Weighted cluster bounds for the extended Hubbard model of polydendralene

An infinite chain of C2H2 units is modelled by one π orbital on each of the sites A, B (carbon). Each cell's bonds, with the far end's cell offset in brackets, are of two types:
  α: A–B, with t = 2.6
  β: A–A(1), with t = 2.2
Coordination numbers are 3 for A, and 1 for B.

  H = Σ_bonds [−t T_ij + V q_i q_j] + Σ_sites (U/2) q_i²,

with T_ij = Σ_σ (c†_iσ c_jσ + h.c.) and q_i = n_i − 1. Here V = 3 and U = 8. Energies are in eV. There is n = 1 electron per site, and e is the ground-state energy per site. How well do clusters of 2 to 8 sites bound e from below?

Bounds are rounded outwards (lower ones down, upper ones up), and levels are rounded down unless marked “about”. Unless stated otherwise, gaps and percentages come from the printed numbers.

Single bonds. Sharing each site's terms equally among its bonds writes H as a sum of two-site operators h.
  α, 1 per cell (1 = A, 2 = B): h = −2.6 T_12 + 3 q_1 q_2 + (4/3) q_1² + 4 q_2². Its covalent and even ionic singlets form [[0, −5.2], [−5.2, 7/3]]. With N = 0 to 4 electrons the lowest levels are 25/3, 8/3 − (1/15)√1921 ≥ −0.2553, −4.1627, 8/3 − (1/15)√1921 ≥ −0.2553 and 25/3.
  β, 1 per cell (1 = A, 2 = A): h = −2.2 T_12 + 3 q_1 q_2 + (4/3)(q_1² + q_2²). Its covalent and even ionic singlets form [[0, −4.4], [−4.4, −1/3]]. The levels are 17/3, −13/15, −4.5699, −13/15 and 17/3.
The minima add, so e ≥ [−4.1627 − 4.5699]/2 = −4.3663.

Upper bounds come from trial states. Uncorrelated sites, filled at random so as to minimize just the on-site terms, have energy 0. A Hartree–Fock state in a doubled cell (local spins up to 0.27, hardly any net spin) gives e ≤ −1.71808. Matrix-product states of bond dimension 16, 40 and 100 give e ≤ −1.96775, −1.96968 and −1.96970. A gap is the distance from a lower bound to −1.96970, relative to the energy 1.96970 gained over the uncorrelated sites.

Anderson's clusters. Averaging a ground state over the lattice's symmetries keeps its energy and gives equivalent terms equal means. So if a cluster operator h has the same total coefficient, for each type of term, as one cell of H, then 2e = ⟨h⟩, which is at least the lowest level λ of h over all sectors of particle number and Sᶻ. Particle–hole symmetry makes a chemical potential unnecessary. A cluster's means refer to the lowest state of h, or to a mixture if there are several. The table gives the lower bound on e when each total is shared equally, and when the shares are optimized. Sites are named by position, so B1 is site B of cell 1.
row | sites | shape | bonds | largest sector | equal weights | optimized | gap | seconds
(a) | A0 B0 A1 | path | 1α 1β | 9 | −2.71151 | −2.58246 | 31% | <0.1
(b) | A0 B0 A1 B1 | path | 2α 1β | 36 | −2.52866 | −2.52866 | 28% | <0.1
(c) | A0 A1 B1 A2 | star | 1α 2β | 36 | −2.39898 | −2.03230 | 3.2% | <0.1
(d) | A0 B0 A1 B1 A2 | tree | 2α 2β | 100 | −2.34473 | −2.01638 | 2.4% | 0.2
(e) | A0 B0 A1 B1 A2 B2 | tree | 3α 2β | 400 | −2.19764 | −2.01232 | 2.2% | 0.4
(f) | A0 A1 B1 A2 B2 A3 | tree | 2α 3β | 400 | −2.30422 | −1.99963 | 1.5% | 0.2
(g) | A0 B0 A1 B1 A2 B2 A3 | tree | 3α 3β | 1225 | −2.22646 | −1.98764 | 0.91% | 2
(h) | A0 B0 A1 B1 A2 B2 A3 B3 | tree | 4α 3β | 4900 | −2.11707 | −1.98753 | 0.91% | 8
(i) | A0 A1 B1 A2 B2 A3 B3 A4 | tree | 3α 4β | 4900 | −2.23579 | −1.97868 | 0.46% | 6
With equal weights (g) and (i) each lose to some smaller cluster. Optimized, (c) with 4 sites beats every equal-weight row.

Number the sites as listed, from 1. Row (a) has bonds α 12, β 13. Its optimized weights round to
  h = −2.6 T_12 − 2.2 T_13 + 5.05 q_1² − 1.05 q_3² + 4 q_2² + 3 q_1 q_2 + 3 q_1 q_3.
With 0, 1, 2, … electrons the lowest levels are about 14.00, 1.31, −5.164, −5.165, −5.164, 1.31, 14.00. The proved minimum gives e ≥ −5.16498/2 = −2.58249. A separate certificate, not shown, has less rounded coefficients, and its own minimum over all particle numbers gives −2.58246.

Row (e) has bonds α 12 34 56, β 13 35. Its optimized weights round to
  h = −0.25(T_12 + T_56)/2 − 2.35 T_34 − 2.2(T_13 + T_35)/2 − 0.05(q_1² + q_5²)/2 + 4.05 q_3² + 0.26(q_2² + q_6²)/2 + 3.74 q_4² − 0.36(q_1 q_2 + q_5 q_6)/2 + 3.36 q_3 q_4 + 3(q_1 q_3 + q_3 q_5)/2.
The levels are about 14.00, 2.19, −3.997, −4.015, −4.027, −4.027, −4.025, −4.027, −4.027, −4.015, −3.997, 2.19, 14.00. The proved minimum gives e ≥ −4.02738/2 = −2.01369. A separate certificate with less rounded coefficients gives −2.01232.

Row (f) has bonds α 23 45, β 12 24 46. Its optimized weights round to
  h = −2.6(T_23 + T_45)/2 − 1.09(T_12 + T_46)/2 − 1.11 T_24 + 0.03(q_1² + q_6²)/2 + 3.97(q_2² + q_4²)/2 + 4(q_3² + q_5²)/2 + 3(q_2 q_3 + q_4 q_5)/2 + 1.4(q_1 q_2 + q_4 q_6)/2 + 1.6 q_2 q_4.
The levels are about 14.00, 6.62, 1.16, −1.91, −3.93, −3.966, −3.999, −3.966, −3.93, −1.91, 1.16, 6.62, 14.00. The proved minimum gives e ≥ −3.99928/2 = −1.99964. A separate certificate with less rounded coefficients gives −1.99963.

Row (g) has bonds α 12 34 56, β 13 35 57. In its certificate, h is the sum over rows of the coefficient times the average of the operators.
operators | equal share | mean at equal shares (uncertified) | optimized coefficient, rounded
T_ij on α bonds, total −2.6:
  T_12 | 1/3 | 1.76 | −0.05
  T_34 | 1/3 | 1.67 | −1.29
  T_56 | 1/3 | 1.32 | −1.26
T_ij on β bonds, total −2.2:
  T_13 | 1/3 | 0.64 | −0.55
  T_35 | 1/3 | 0.57 | −1.12
  T_57 | 1/3 | 1.18 | −0.53
q_i² on A, total 4:
  q_1² | 1/4 | 0.36 | 0.06
  q_3² | 1/4 | 0.39 | 1.99
  q_5² | 1/4 | 0.41 | 1.95
  q_7² | 1/4 | 0.21 | 0
q_i² on B, total 4:
  q_2² | 1/3 | 0.32 | 0.02
  q_4² | 1/3 | 0.32 | 2.02
  q_6² | 1/3 | 0.23 | 1.96
q_i q_j on α bonds, total 3:
  q_1 q_2 | 1/3 | −0.30 | −0.02
  q_3 q_4 | 1/3 | −0.28 | 1.52
  q_5 q_6 | 1/3 | −0.19 | 1.5
q_i q_j on β bonds, total 3:
  q_1 q_3 | 1/3 | −0.10 | 0.78
  q_3 q_5 | 1/3 | −0.09 | 1.49
  q_5 q_7 | 1/3 | −0.17 | 0.73
The levels are about 14.00, 6.68, 1.23, −1.82, −3.84, −3.92, −3.976, −3.975, −3.976, −3.92, −3.84, −1.82, 1.23, 6.68, 14.00. The proved minimum gives e ≥ −3.97591/2 ≥ −1.98796. A separate certificate with less rounded coefficients gives −1.98764. Equal weights let ⟨T_57⟩ exceed ⟨T_35⟩ by 0.61, and the optimum brings both to about 0.63.

Reweighting (g) gains 0.23882, or 93% of its gap at equal weights. By the unrounded bounds of separate runs, reweighting only q_i² gives 43% of that gain, only T_ij gives 19% and only q_i q_j gives 7%. Reweighting all but q_i² gives 29%, all but T_ij gives 75% and all but q_i q_j gives 93%.

The gap 0.01794 of (g) splits among the terms of H by the difference of their uncertified means:
term | coefficient per site | mean in the bound | in the best trial state | part of the gap
T_ij on α bonds | −1.3 | 1.59886 | 1.64254 | −0.05678
T_ij on β bonds | −1.1 | 0.63415 | 0.57135 | 0.06908
q_i² on A | 2 | 0.35661 | 0.35250 | −0.00822
q_i² on B | 2 | 0.28616 | 0.29165 | 0.01098
q_i q_j on α bonds | 1.5 | −0.24346 | −0.25386 | −0.01560
q_i q_j on β bonds | 1.5 | −0.08794 | −0.07561 | 0.01850
These approximate parts add up to 0.01796.

Result: −1.97868 ≤ e ≤ −1.96970 eV, a gap of 0.46%. The lower bound comes from row (i), by a separate certificate that is not shown. The best mean-field energy found, −1.71808, is too high by 0.25162 to 0.26060.